From D towards DQG, one inequality at a time: H₂S⁺, (5e, 5o)

The model geometry is C2v, with these bond lengths in Å: each S–H 1.37. Angle: H1–S–H2 93°. H is the Coulomb Hamiltonian of 5 electrons in the 5 natural orbitals of a ²B₁ CASSCF/def2-SVP solution, with 6 inner orbitals (4 a₁, 1 b₁, 1 b₂) kept full. This finite model is defined by its integrals in double precision, and its lower bounds say nothing about the continuum.

Orbitals (C2v labels; main atomic weights):
1 (a₁): σ(S–H); S 3p 58%, H 1s 35%
2 (b₂): σ(S–H); S 3p 55%, H 1s 42%
3 (b₁): S 3pπ
4 (b₂): σ*(S–H); H 1s 55%, S 3p 42%
5 (a₁): σ*(S–H); H 1s 56%, S 3p 25%

The determinant Φ with occupations |22100⟩ and unpaired spins up lies at −398.2232 hartree. E is H's lowest doublet eigenvalue, in millihartree (mEh) from there, and −E will be called the correlation energy. Starting from the D lower bound, how much does each short violated inequality of type Q or G buy?

Energy bounds are rounded outwards (lower ones down, upper ones up). The gaps and percentages that follow come from the printed numbers.

⟨H⟩ is linear in the one- and two-electron density matrices (the moments), so its minimum under conditions that every state obeys is a lower bound, here certified in interval arithmetic. The minimizing moments are called the optimum. With annihilators a, occupations n = a†a and their total N, ⟨B†B⟩ ≥ 0 for any linear combination B of monomials aa (D), a†a† (Q) or a†a (G). With S_z = S = 1/2, the sum rules are ⟨X(N↑ − 3)⟩ = ⟨X(N↓ − 2)⟩ = ⟨XS₊⟩ = 0 for X = 1 or a†a.

Full CI (19 ²B₁ functions) gives a state Ψ with the leading weights |22100⟩ 0.973, |11111⟩ 0.010, |20120⟩ 0.0060, |02102⟩ 0.0037, |20102⟩ 0.0023, |12101⟩ 0.0019 and occupations 1.977, 1.971, 1.000, 0.027, 0.024. Ψ proves E ≤ −35.677 and is numerically exact, so a lower bound's gap to that is its own slack. D gives E ≥ −925.6, a gap of 2494% of the correlation energy, and DQG gives E ≥ −36.801 (3.2%, in 0.06 s). Each step below finds a few monomials that expose a violation in the last optimum, imposes the condition on all their combinations (a small block of its matrix), and minimizes again. Progress is given as a share of the way from D to DQG. Moments are uncertified, and those of the D optimum include the occupations 2.445, 2.455, 0.000, 0.045, 0.055.

Step 1. The optimum violates G on orbitals 1, 2 [σ(S–H)]. Take B₁ = a†₁↑a₂↓ and B₂ = a†₂↑a₁↓.
rounded mean of | Ψ | D
B₁†B₁ = (1−n₁↑)n₂↓ = n₂↓ − n₁↑n₂↓ | 0.005 | 0.012
B₂†B₂ = n₁↓(1−n₂↑) = n₁↓ − n₁↓n₂↑ | 0.009 | 0.009
B₁†B₂ = a†₂↓a₁↑a†₂↑a₁↓ = −a†₂↑a†₂↓a₁↓a₁↑ | −0.006 | 1.916
In the last column the cross term's size exceeds the Cauchy–Schwarz limit √(0.012×0.009) = 0.010. For B = B₁ − B₂, ⟨B†B⟩ = 0.012 + 0.009 − 2×1.916 = −3.811, against 0.026 in Ψ. Then E ≥ −549.1, up by 376.5, and 42% of the way.

Step 2. The optimum violates G on orbitals 1, 2 [σ(S–H)]. For B = a†₁↑a₂↑, B†B = (1−n₁↑)n₂↑ = n₂↑ − n₁↑n₂↑ has the mean 0.010 in Ψ, but −1.420 in that optimum. Then E ≥ −332.4, up by 216.7, and 67% of the way.

Step 3. The optimum violates G on orbital 2 [σ(S–H)]. For B = a†₂↑a₂↓, B†B = (1−n₂↑)n₂↓ = n₂↓ − n₂↑n₂↓ has the mean 0.005 in Ψ, but −0.585 in that optimum. Then E ≥ −297.3, up by 35.1, and 71% of the way.

Step 4. The optimum violates G on orbital 1 [σ(S–H)]. For B = a†₁↑a₁↓, B†B = (1−n₁↑)n₁↓ = n₁↓ − n₁↑n₁↓ has the mean 0.005 in Ψ, but −0.684 in that optimum. Then E ≥ −186.9, up by 110.4, and 83% of the way.

Step 5. The optimum violates G on orbitals 1 [σ(S–H)] and 3 [S 3pπ]. For B = a†₁↑a₃↓, B†B = (1−n₁↑)n₃↓ = n₃↓ − n₁↑n₃↓ has the rounded mean 0.000 in Ψ, but −0.769 in that optimum. Then E ≥ −172.3, up by 14.6, and 85% of the way.

Step 6. The optimum violates G on orbitals 2 [σ(S–H)] and 3 [S 3pπ]. For B = a†₂↑a₃↓, B†B = (1−n₂↑)n₃↓ = n₃↓ − n₂↑n₃↓ has the rounded mean 0.000 in Ψ, but −0.426 in that optimum. Then E ≥ −169.5, up by 2.8, and 85% of the way.

Step 7. The optimum violates G on orbitals 1, 2 [σ(S–H)] and 5 [σ*(S–H)]. Take B₁ = a†₂↓a₅↓ and B₂ = a†₁↑a₂↑.
rounded mean of | Ψ | after step 6
B₁†B₁ = (1−n₂↓)n₅↓ = n₅↓ − n₂↓n₅↓ | 0.005 | 0.067
B₂†B₂ = (1−n₁↑)n₂↑ = n₂↑ − n₁↑n₂↑ | 0.010 | 0.000
B₁†B₂ = a†₅↓a₂↓a†₁↑a₂↑ = a†₁↑a†₅↓a₂↓a₂↑ | 0.001 | 0.365
In the last column B₂ has a mean square of about zero, which by Cauchy–Schwarz leaves no room for such a cross term. For B = B₁ − B₂, ⟨B†B⟩ = 0.067 + 0.000 − 2×0.365 = −0.663, against 0.013 in Ψ. Then E ≥ −158.8, up by 10.7, and 86% of the way.

Step 8. The optimum violates G on orbitals 1, 2 [σ(S–H)] and 4 [σ*(S–H)]. Take B₁ = a†₁↓a₄↓ and B₂ = a†₂↑a₁↑.
rounded mean of | Ψ | after step 7
B₁†B₁ = (1−n₁↓)n₄↓ = n₄↓ − n₁↓n₄↓ | 0.004 | 0.041
B₂†B₂ = n₁↑(1−n₂↑) = n₁↑ − n₁↑n₂↑ | 0.014 | −0.036
B₁†B₂ = a†₄↓a₁↓a†₂↑a₁↑ = a†₂↑a†₄↓a₁↓a₁↑ | −0.001 | −0.390
The last column's −0.036 for B₂ is already impossible, and the cross term makes it worse. For B = B₁ + B₂, ⟨B†B⟩ = 0.041 − 0.036 − 2×0.390 = −0.775, against 0.016 in Ψ. Then E ≥ −148.0, up by 10.8, and 87% of the way.

Step 9. The optimum violates G on orbitals 1, 2 [σ(S–H)] and 5 [σ*(S–H)]. Take B₁ = a†₂↑a₅↑ and B₂ = a†₁↓a₂↓.
rounded mean of | Ψ | after step 8
B₁†B₁ = (1−n₂↑)n₅↑ = n₅↑ − n₂↑n₅↑ | 0.005 | 0.015
B₂†B₂ = (1−n₁↓)n₂↓ = n₂↓ − n₁↓n₂↓ | 0.012 | 0.003
B₁†B₂ = a†₅↑a₂↑a†₁↓a₂↓ = −a†₁↓a†₅↑a₂↓a₂↑ | −0.001 | 0.240
In the last column the cross term's size exceeds the Cauchy–Schwarz limit √(0.015×0.003) = 0.007. For B = B₁ − B₂, ⟨B†B⟩ = 0.015 + 0.003 − 2×0.240 = −0.462, against 0.019 in Ψ. Then E ≥ −136.2, up by 11.8, and 89% of the way.

Step 10. The optimum violates Q on orbitals 2 [σ(S–H)], 3 [S 3pπ] and 4 [σ*(S–H)]. Take B₁ = a†₃↑a†₄↓ and B₂ = a†₂↓a†₃↑.
rounded mean of | Ψ | after step 9
B₁†B₁ = (1−n₃↑)(1−n₄↓) = 1 − n₃↑ − n₄↓ + n₃↑n₄↓ | 0.002 | −0.013
B₂†B₂ = (1−n₂↓)(1−n₃↑) = 1 − n₂↓ − n₃↑ + n₂↓n₃↑ | 0.001 | −0.032
B₁†B₂ = (1 − n₃↑)a†₂↓a₄↓ | 0.000 | −0.186
The last column's −0.032 for B₂ is already impossible, and the cross term makes it worse. For B = B₁ + B₂, ⟨B†B⟩ = −0.013 − 0.032 − 2×0.186 = −0.417, against 0.003 in Ψ. Then E ≥ −129.8, up by 6.4, and 90% of the way.

Some later steps, taken in the same way:
step | type | the block's lowest eigenvalue | E ≥ | of the way | gap over −E
15 | G | −0.15 | −91.4 | 94% | 156%
20 | G | −0.083 | −81.2 | 95% | 128%
30 | G | −0.018 | −72.6 | 96% | 103%
40 | G | −0.021 | −64.9 | 97% | 82%

At step 10, withdrawing the block of step 1, 2, 3, 4, 5, 6, 7, 8, 9 or 10 would cost 173.4, under 0.1, 28.2, 115.0, 25.9, 14.6, 26.2, 12.4, 14.1 or 6.4 mEh. After step 40, the whole matrices still have an eigenvalue of −0.045 in Q and −0.092 in G.